A lower bound worked in full for nitrosamine (H₂NNO) with its H1–N1–N2–O dihedral at 90°, (4e, 3o)

The model geometry is planar Cs, with these bond lengths in Å: N1–N2 1.32; N2–O 1.20; N1–H1 1.02; N1–H2 1.01. Angles: O–N2–N1 115°, H1–N1–N2 120°, H2–N1–N2 118°. Dihedral: H1–N1–N2–O 0°. From there the two halves turn rigidly about N1–N2, until the dihedral H1–N1–N2–O is 90°. H is the Coulomb Hamiltonian of 4 electrons in the 3 natural orbitals of a singlet CASSCF/cc-pVDZ solution, with 10 inner orbitals kept full.

Orbitals (main atomic weights):
1: mixed; N2 2s 35%, O 2s 28%, N2 2p 20%
2: π(N2–O); O 2p 56%, N2 2p 42%
3: π*(N2–O); N2 2p 54%, O 2p 43%

With E_pq = Σ_σ a†_pσ a_qσ, and leaving out the constant energy of the nuclei and inner orbitals, H = Σ h_pq E_pq + ½ Σ (pq|rs)(E_pq E_rs − δ_qr E_ps). The integrals below, rounded to whole millihartrees (mEh), define this finite model, whose lower bounds say nothing about the continuum. Those not related to them by permutation symmetry are zero.
h₁₁ = −2356, h₂₂ = −2131, h₃₃ = −1827, h₂₃ = 68
(11|11) = 580, (22|22) = 580, (33|33) = 622, (11|22) = 509, (11|33) = 548, (22|33) = 586
(12|12) = 47, (13|13) = 76, (23|23) = 199
(11|23) = −1, (12|13) = 4, (22|23) = −54, (23|33) = −28

Enclose its lowest singlet energy E by a trial state and a certificate short enough to check.

Energy bounds are rounded outwards (lower ones down, upper ones up), and floors on eigenvalues are rounded down. Gaps come from the printed energies.

The determinant Φ with occupations |220⟩ has E₀ = 2h₁₁ + 2h₂₂ + (11|11) + (22|22) + 4(11|22) − 2(12|12) = −5872. These orthogonal functions have its spin:
E₃₂²Φ/2, with coupling to Φ (23|23) = 199, lies −2h₂₂ + 2h₃₃ − (22|22) + (33|33) − 4(11|22) + 4(11|33) + 2(12|12) − 2(13|13) = 748 above it
E₃₁²Φ/2, with coupling to Φ (13|13) = 76, lies −2h₁₁ + 2h₃₃ − (11|11) + (33|33) − 4(11|22) + 4(22|33) + 2(12|12) − 2(23|23) = 1104 above it
On Φ and these, H − E₀ has the lower triangle [0; 199, 748; 76, 47, 1104]. The coefficients 1, −0.25, −0.06 give E ≤ −5872 − 56.4856/1.0661 ≤ −5924.98. Full CI, which is numerically exact, gives E ≤ −5925.022, so the correlation energy E₀ − E is 53.022 mEh.

On 4 electrons, H is a sum over pairs of K = (h + h′)/3 + v, where h and h′ act on the pair's two electrons and v is their repulsion. A singlet has on average 3 singlet and 3 triplet pairs. Each costs at least K's lowest eigenvalue for its spin (the D condition). The normalized pair 11 has 2×(−2356)/3 + 580 = −990.7, and 12 has (−2356 − 2131)/3 + 509 ± 47. Here are K's blocks, as rounded lower triangles, each with a floor on its eigenvalues that was proved by exact elimination.
Singlet 11, 22, 23, 33: [−990.7; 47.0, −840.7; 5.7, −44.3, −534.3; 76.0, 199.0, −7.5, −596.0] ≥ −1006.7
Singlet 12, 13: [−939.7; 25.7, −770.3] ≥ −943.6
Triplet 12, 13: [−1033.7; 17.7, −922.3] ≥ −1036.5
Triplet 23: at least −932.4
So E ≥ −3×1006.7 − 3×1036.5 = −6129.6, a gap of 386% of the correlation energy.

Holes give the Q condition. The full shell has the Fock elements F₁₁ = −2356 + 580 + 2×509 − 47 + 2×548 − 76 = 215, F₂₂ = −2131 + 580 + 2×509 − 47 + 2×586 − 199 = 393, F₃₃ = −1827 + 622 + 2×548 − 76 + 2×586 − 199 = 788 and F₂₃ = −20, and the energy tr(h + F) = −4918. Its 2 holes have −F for h and the same repulsion, and form one singlet pair.
Singlet 11, 22, 23, 33: [150.00; 47.00, −206.00; 5.66, −48.08, −396.00; 76.00, 199.00, −11.31, −954.00] ≥ −1007.03
Singlet 12, 13: [−52.00; 23.00, −379.00] ≥ −380.61
So E ≥ −4918 − 1007.03 = −5925.03, which is exact but for rounding, since any state of one pair is allowed.